A parabolic quantum dot with Rashba coupling in a magnetic field

An electron in the continuum plane has H = ½π² + 4.5r² + 2(σ_xπ_y − σ_yπ_x) + ½σ_z, with π = p + 1.25(−y, x) for a field B = 2.5, Pauli matrices σ and ħ = m = e = 1. Enclose E, the lowest level with J = L_z + σ_z/2 = 3/2.

Bounds, including intermediate ones, are rounded outwards (lower ones down, upper ones up). Relative gaps and percentages come from the printed numbers.

The Fock–Darwin frequencies are Ω = √(9 + 1.5625) = 3.25 and Ω ± B/2 = 4.5 and 2. With n₊ and n₋ circular quanta, L_z = n₊ − n₋ and the energy is 3.25 + 4.5n₊ + 2n₋ + ½σ_z. The coupling raises n₊ while turning ↑ to ↓, with the squared element (2·4.5)²(n₊ + 1)/3.25 = (324/13)(n₊ + 1), and raises n₋ while turning ↓ to ↑, with (64/13)(n₋ + 1). The sector is a chain with energies aᵢ and bonds bᵢ from i to i + 1:
i | n₊, n₋, spin | aᵢ | bᵢ²
0 | 1, 0, ↑ | 8.25 | 648/13
1 | 2, 0, ↓ | 11.75 | 64/13
2 | 2, 1, ↑ | 14.75 | 972/13
3 | 3, 1, ↓ | 18.25 | 128/13
4 | 3, 2, ↑ | 21.25 | 1296/13
5 | 4, 2, ↓ | 24.75 | 192/13
6 | 4, 3, ↑ | 27.75 | 1620/13
7 | 5, 3, ↓ | 31.25 | 256/13

Read as a gauge field, the coupling costs 4, and the diamagnetic inequality gives H ≥ 3 − 4 − 0.5 = −1.5. Completing a square on each mode instead leaves 3.25 + 0.5 − 72/13 for ↑ and 3.25 − 0.5 − 32/13 for ↓, so H ≥ −93/52.

Cutting the chain gives upper bounds. For lower bounds, Cauchy–Schwarz trades each bond b of the tail for shifts −w and −b²/w of its two sites. If the tail then stays above ε, there are at most as many levels below ε as negative pivots dᵢ = aᵢ − ε − bᵢ²/dᵢ₊₁.

Keep 3 sites, with w alternating between 5 and 0.76 from b₂ on. Site 3 becomes 18.25 − 0.76 − (972/13)/5 ≥ 2.53, and site 4 becomes 21.25 − 5 − (128/13)/0.76 ≥ 3.29. Every two sites these rise by 1.5 and 0.022. At ε = 2.46:
  d₂ = 12.29 − 5 ≈ 7.29
  d₁ = 9.29 − (64/13)/7.29 ≈ 8.6147
  d₀ = 5.79 − (648/13)/8.6147 ≈ 0.0038
With no negative pivots, E ≥ 2.46. The plain cut at ε = 2.58 has
  d₂ = 12.17
  d₁ = 9.17 − (64/13)/12.17 ≈ 8.765
  d₀ = 5.67 − (648/13)/8.765 ≈ −0.017
With one negative pivot, E ≤ 2.58.

Keep 6 sites, with w alternating between 0.76 and 4.5 from b₅ on. Site 6 becomes 27.75 − 4.5 − (192/13)/0.76 ≥ 3.816801, and site 7 becomes 31.25 − 0.76 − (1620/13)/4.5 ≥ 2.797692. Every two sites these rise by 0.022 and 0.96. At ε = 2.463816:
  d₅ = 22.286184 − 0.76 ≈ 21.526184
  d₄ = 18.786184 − (1296/13)/21.526184 ≈ 14.15497265
  d₃ = 15.786184 − (128/13)/14.15497265 ≈ 15.090587188
  d₂ = 12.286184 − (972/13)/15.090587188 ≈ 7.331490731
  d₁ = 9.286184 − (64/13)/7.331490731 ≈ 8.614686606
  d₀ = 5.786184 − (648/13)/8.614686606 ≈ 0.00000092
With no negative pivots, E ≥ 2.463816. The plain cut at ε = 2.463905 has
  d₅ = 22.286095
  d₄ = 18.786095 − (1296/13)/22.286095 ≈ 14.3127986
  d₃ = 15.786095 − (128/13)/14.3127986 ≈ 15.09816847
  d₂ = 12.286095 − (972/13)/15.09816847 ≈ 7.33388964
  d₁ = 9.286095 − (64/13)/7.33388964 ≈ 8.61481725
  d₀ = 5.786095 − (648/13)/8.61481725 ≈ −0.00000033
With one negative pivot, E ≤ 2.463905.

In exact arithmetic, with gaps relative to the oscillator energy 3.25:
sites | first w | lower | upper | relative gap | seconds
1 | 5.9 | 2.3 | 8.3 | 1.8 | 0.03
2 | 0.76 | 2.42 | 2.73 | 0.095 | 0.04
3 | 5 | 2.46 | 2.58 | 0.037 | 0.05
4 | 0.76 | 2.4630 | 2.4713 | 0.0026 | 0.04
5 | 4.7 | 2.4637 | 2.4658 | 6.5e-4 | 0.05
6 | 0.76 | 2.463816 | 2.463905 | 2.7e-5 | 0.04
8 | 0.76 | 2.46382274 | 2.46382323 | 1.5e-7 | 0.05
10 | 0.76 | 2.4638227773 | 2.4638227789 | 4.9e-10 | 0.05

The eigenstate's weights on sites 0 to 5 are about 0.5699, 0.3828, 0.0351, 0.0115, 5.6e-4 and 1.2e-4 (uncertified). They give ⟨σ_z⟩ ≈ 0.211. Second-order perturbation theory from site 0 gives 8.25 − (648/13)/3.5 ≈ −5.992, which is below the best lower bound by 260% of 3.25.

The lowest level at six values of J:
J | without the coupling | lower | upper
3/2 | 8.25 | 2.46382 | 2.46383
1/2 | 3.75 | −0.05651 | −0.05649
−1/2 | 2.75 | 0.40316 | 0.40317
−3/2 | 4.75 | 1.57260 | 1.57261
−5/2 | 6.75 | 2.91932 | 2.91933
−7/2 | 8.75 | 4.36129 | 4.36130
Of these, J = 1/2 is the lowest.